²³Na in the d5/2–s1/2–d3/2 shell model with a quadrupole force

²³Na is modelled as three protons and four neutrons outside an inert ¹⁶O core, in the finite basis of the orbits 0d5/2, 1s1/2 and 0d3/2 at ε = 0, 0.9 and 5.1 MeV. They interact only through the force −0.4 MeV·(r₁r₂/b²)² P₂(cos θ₁₂) between distinct nucleons, for oscillator orbitals of length b. Bound the ground-state energy E, the lowest of 13,029 levels.

Bounds are rounded outwards (lower ones down, upper ones up). Gaps come from the printed numbers, and each set of other percentages is rounded to sum to 100%, counting any unlisted rest.

Diagonal elements of the interaction V, in MeV:
d5/2–d5/2, J = 0…5: −1.12, −0.74, −0.11, 0.46, 0.56, −0.40
d5/2–s1/2, J = 2, 3: 0.16, −0.80 (T = 0) and −0.16, 0.80 (T = 1)
d5/2–d3/2, J = 1…4: −0.87, 0.30, 0.43, −0.40 (T = 0) and −0.70, −0.08, 0.80, −0.16 (T = 1)
s1/2–s1/2, J = 0, 1: 0, 0
s1/2–d3/2, J = 1, 2: −0.80, −0.16 (T = 0) and 0.80, 0.16 (T = 1)
d3/2–d3/2, J = 0…3: −0.98, −0.20, 0.59, −0.20
Between J = 0 pairs in d5/2, s1/2, d3/2, V ≈ [−1.12, −1.39, −0.34; −1.39, 0, −1.13; −0.34, −1.13, −0.98].

Average over all determinants of protons (d5/2)³, neutrons (d5/2)⁴. Pair counts times means of the unrounded V, isospin 0 then 1, are 7·(−0.160) + 14·0.224 for d5/2–d5/2. With Σε = 0, this centroid gives E ≤ 2.02.

H is the sum over 21 pairs of V + (ε₁ + ε₂)/6, whose lowest eigenvalues, with their (J, T), are at least −2.247 (0, 1), −2.146 (1, 0), −1.655 (3, 0) and −1.423 (2, 1). So E ≥ 21·(−2.247) ≥ −47.19. By Sasaki's bound one pair state holds at most (7 − 1)/2 = 3 pairs, so filling the multiplets gives E ≥ 9·(−2.247) + 9·(−2.146) + 3·(−1.655) ≥ −44.51.

Minimizing ⟨H⟩ over two-body density matrices that obey necessary conditions gives a lower bound. Coupled to good angular momentum, the matrix has 63 entries, with ⟨T²⟩ ≥ 3/4. D, Q and G require ⟨O†O⟩ ≥ 0 for O = aa, a†a† and a†a, and T1 and T2 require ⟨O†O + OO†⟩ ≥ 0 for a†a†a† and a†a†a, in blocks labelled by the rank and isospin of O. Where a row's optimum clearly violates a block not yet imposed, one is named.
conditions | blocks, largest size | E ≥ | gap | violated eigenvalue | time
D | 10, 5 | −47.19 | 320% | G(1, 0): −2.7 | 30 ms
DQ | 20, 5 | −47.14 | 319% | G(1, 0): −2.5 | 60 ms
DG | 22, 8 | −14.47 | 41% | T2(5/2, 1/2): −0.12 | 90 ms
DQG | 32, 8 | −14.47 | 41% | T2(5/2, 1/2): −0.12 | 0.1 s
+T1 | 45, 22 | −13.69 | 34% | T2(1/2, 1/2): −0.091 | 0.2 s
+T2 | 60, 66 | −11.71 | 17% | – | 1 s
From above, Hartree–Fock (0.1 s) gives −7.14 and diagonalization (13,029 states, 0.8 s) gives −9.71. So −11.71 ≤ E ≤ −9.71 MeV, with the lower bound from the +T2 row, whose own certificate isn't printed. Gaps to that upper bound are shares of 11.73 MeV, the trial state's gain below the centroid.

In the trial state, the DQG certificate's squares make up its gap of 4.76 MeV (G 55%, D 45%). Of its 12 G blocks, these matter most. Listed, from unrounded values, are the lowest eigenvalue at the DQ optimum, the MeV lost if the block is dropped, its squares' value in the trial state, and the main transitions in its leading square.
block | eigenvalue | loss | value | transitions
(1, 0) | −2.50 | 9.2 | 0.56 | 43% d3/2→d3/2, 31% d5/2→d5/2, 21% d3/2→d5/2
(1, 1) | −0.50 | 2.4 | 0.88 | 54% d3/2→d5/2, 19% d5/2→d5/2, 18% s1/2→s1/2
(3, 0) | −2.12 | 0.48 | 0.26 | 27% d5/2→s1/2, 26% s1/2→d5/2, 21% d5/2→d5/2
(3, 1) | −0.43 | 0.41 | 0.77 | 31% d5/2→s1/2, 29% s1/2→d5/2, 20% d3/2→d5/2
(2, 0) | −2.13 | 0.031 | 0.07 | 80% d3/2→d5/2, 14% d5/2→d5/2, 4% d3/2→s1/2
(2, 1) | −0.42 | 0.0092 | 0.07 | 64% d3/2→s1/2, 16% d5/2→d5/2, 13% s1/2→d5/2

The orbits' occupations (uncertified), and the number of pairs in the fullest J = 0 isotriplet, with I the total spin:
optimum | d5/2 | s1/2 | d3/2 | pairs | ⟨I²⟩
DQ | 4.34 | 2.02 | 0.64 | 20.92 | −209.4
DQG | 4.85 | 1.55 | 0.60 | 2.12 | 0.1
+T1 | 4.80 | 1.35 | 0.85 | 2.35 | 0.03
+T2 | 5.20 | 1.24 | 0.56 | 1.47 | 0.1
Hartree–Fock | 5.44 | 1.13 | 0.44 | 1.01 | 19.2
diagonalization | 5.36 | 1.13 | 0.51 | 1.30 | 3.8
The +T2 optimum is still no state, as an odd number of nucleons has ⟨I²⟩ ≥ 3/4.

Neighbouring nuclei, with the same H, have these two lower bounds and upper bound:
nucleus | DQG | +T2, proton number fixed exactly | E ≤
²¹Na | −10.34 | −9.07 | −8.36
²²Na | −12.87 | −11.14 | −9.21
²³Na | −14.47 | −11.31 | −9.71
²⁴Na | −15.38 | −9.91 | −7.33
²⁵Na | −15.21 | −7.11 | −4.93
For ²³Na itself, fixing the proton number sharpens the result to E ≥ −11.31 MeV. Removing a neutron from ²³Na changes E by −1.43 to 2.10 MeV. E(²²Na) + E(²⁴Na) − 2E(²³Na) is between −1.63 and 6.08, which leaves its sign open.